Cutting an 11-site piece of the triangular lattice into fragments: lower bounds in the attractive Hubbard model

The sites, with one orbital each, lie on a triangular grid:

   1   2
 3   4   5   6
   7   8       9
        10  11

The 17 nearest-neighbour bonds are 1–2, 3–4–5–6, 7–8, 10–11, 1–3, 1–4, 2–4, 2–5, 3–7, 4–7, 4–8, 5–8, 6–9, 8–10 and 9–11. The Hamiltonian is H = −t Σ hᵢⱼ + U Σ nᵢ↑nᵢ↓, where hᵢⱼ = Σσ (c†ᵢσ cⱼσ + h.c.) hops along a bond. Here t = 1 and U = −2, so energies are in units of t.

We bound E₀, the lowest energy of this finite lattice model with 10 electrons, using interacting pieces of at most four sites.

Bounds are rounded outwards (lower ones down, upper ones up, after a tiny safety margin that can shift even round values). Gaps and percentages come from the printed numbers.

From above, the best determinant found gives −21.519 and a Lanczos vector of spin 0 over 213,444 determinants gives E₀ ≤ −22.145, with a hopping energy of −16.3. For a lower bound, put xᵢ = nᵢ − 1 and qᵢ = xᵢ²/2. Since Σxᵢ = −1, the on-site terms equal −2Σqᵢ + 1, and any multiple μ(Σxᵢ + 1) can be subtracted. If H is cut into pieces, E₀ is at least the sum of their lowest eigenvalues, each taken over all electron numbers N and spins S (Anderson's bound).

Start with the bonds. Each term is shared equally among those of the 17 pieces that contain it. Here μ = −1.8, which leaves a constant of 2.8. Like pieces share a row.

piece | how many | N, S | energy ≥
−h₁₂ − (2/3)(q₁ + q₂) + 0.6(x₁ + x₂) | 3 | 2, 0 | −2.361
−h₁₄ − (2/3)q₁ − (1/3)q₄ + 0.6x₁ + 0.3x₄ | 4 | 2, 0 | −2.294
−h₂₅ − (2/3)q₂ − 0.5q₅ + 0.6x₂ + 0.45x₅ | 2 | 2, 0 | −2.321
−h₄₅ − (1/3)q₄ − 0.5q₅ + 0.3x₄ + 0.45x₅ | 2 | 2, 0 | −2.227
−h₅₆ − 0.5q₅ − q₆ + 0.45x₅ + 0.9x₆ | 2 | 2, 0 | −2.480
−h₅₈ − 0.5(q₅ + q₈) + 0.45(x₅ + x₈) | 1 | 2, 0 | −2.266
−h₆₉ − (q₆ + q₉) + 0.9(x₆ + x₉) | 3 | 0, 0 | −2.801

So E₀ ≥ 2.8 − 3×2.361 − 4×2.294 − 2×2.321 − 2×2.227 − 2×2.480 − 2.266 − 3×2.801 = −38.184. The pieces' ground states disagree: ⟨q₆⟩ is 0.311 in {5, 6} but 0.500 in {6, 9} (the symmetry-averaged trial state has 0.323). Moving a little of a term to the piece where it contributes the higher energy raises the sum.

The next table tunes the shares, then adds a free-electron piece that spans the whole graph (its minimum is −Σ|one-electron levels|), and then lets overlapping pieces trade terms Sᵢ·Sⱼ, xᵢxⱼ and longer hops that cancel in the sum. Each entry has its own tuned μ.

pieces | how many | sites in each | equal | tuned | free piece | trades | gap/hopping energy | seconds
bonds | 17 | 2 | −37.64 | −37.23 | −25.72 | −25.72 | 22% | 1.5
connected triples | 31 | 3 | −29.74 | −28.04 | −24.44 | −24.13 | 12% | 4.0
connected sets of four | 52 | 4 | −28.55 | −24.34 | −23.69 | −23.17 | 6.3% | 21

For the connected sets of four, the three steps remove 66%, 10% and 8% of the equal shares' gap.

Here is a whole certificate on the bonds, with the shares from the column “free piece” rounded. Here μ = −0.1, which leaves a constant of 1.1. Five pieces are left with no terms. Copies are images under the symmetry (1↔3, 2↔7, 5↔8, 6↔10, 9↔11). A piece's slack is its mean in the symmetry-averaged trial state less its bound.

piece | copies | N, S | energy ≥ | slack
−0.3h₁₂ − 1.3q₁ − 2q₂ + 0.1(x₁ + x₂) | 2 | 0, 0 | −1.851 | 0.445
−0.15h₁₃ − 0.7(q₁ + q₃) + 0.05(x₁ + x₃) | 1 | 2, 0 | −0.811 | 0.223
−0.1h₁₄ − q₄ + 0.05x₄ | 2 | 2, 0 | −0.594 | 0.178
−0.05h₂₅ − 0.6q₅ | 2 | 2, 0 | −0.331 | 0.106
−0.1h₅₆ − 1.4q₅ + 0.05q₆ + 0.05(x₅ + x₆) | 2 | 0, 0 | −0.776 | 0.274
−0.35h₆₉ − 2.05q₆ − 1.2q₉ + 0.1(x₆ + x₉) | 2 | 2, 0 | −1.885 | 0.349
−0.2h₉,₁₁ − 0.8(q₉ + q₁₁) + 0.05(x₉ + x₁₁) | 1 | 2, 0 | −0.966 | 0.232
−0.7(h₁₂ + h₃₇) − 0.85h₁₃ − 0.9(h₁₄ + h₃₄ + h₅₆ + h₈,₁₀) − (h₂₄ + h₄₅ + h₄₇ + h₄₈ + h₅₈) − 0.95(h₂₅ + h₇₈) − 0.65(h₆₉ + h₁₀,₁₁) − 0.8h₉,₁₁ − 0.05(x₁ + x₃ + x₆ + x₉ + x₁₀ + x₁₁) + 0.05(x₅ + x₈) | 1 | free | −14.331 | 0.579

So E₀ ≥ 1.1 − 2×1.851 − 0.811 − 2×0.594 − 2×0.331 − 2×0.776 − 2×1.885 − 0.966 − 14.331 = −25.882. The slacks of all copies add up to 3.738, which is this certificate's gap up to rounding, and 24% of that lies in the piece on {1, 2} and its image. The best entry in the table of all the cuts gives −23.17 ≤ E₀ ≤ −22.145.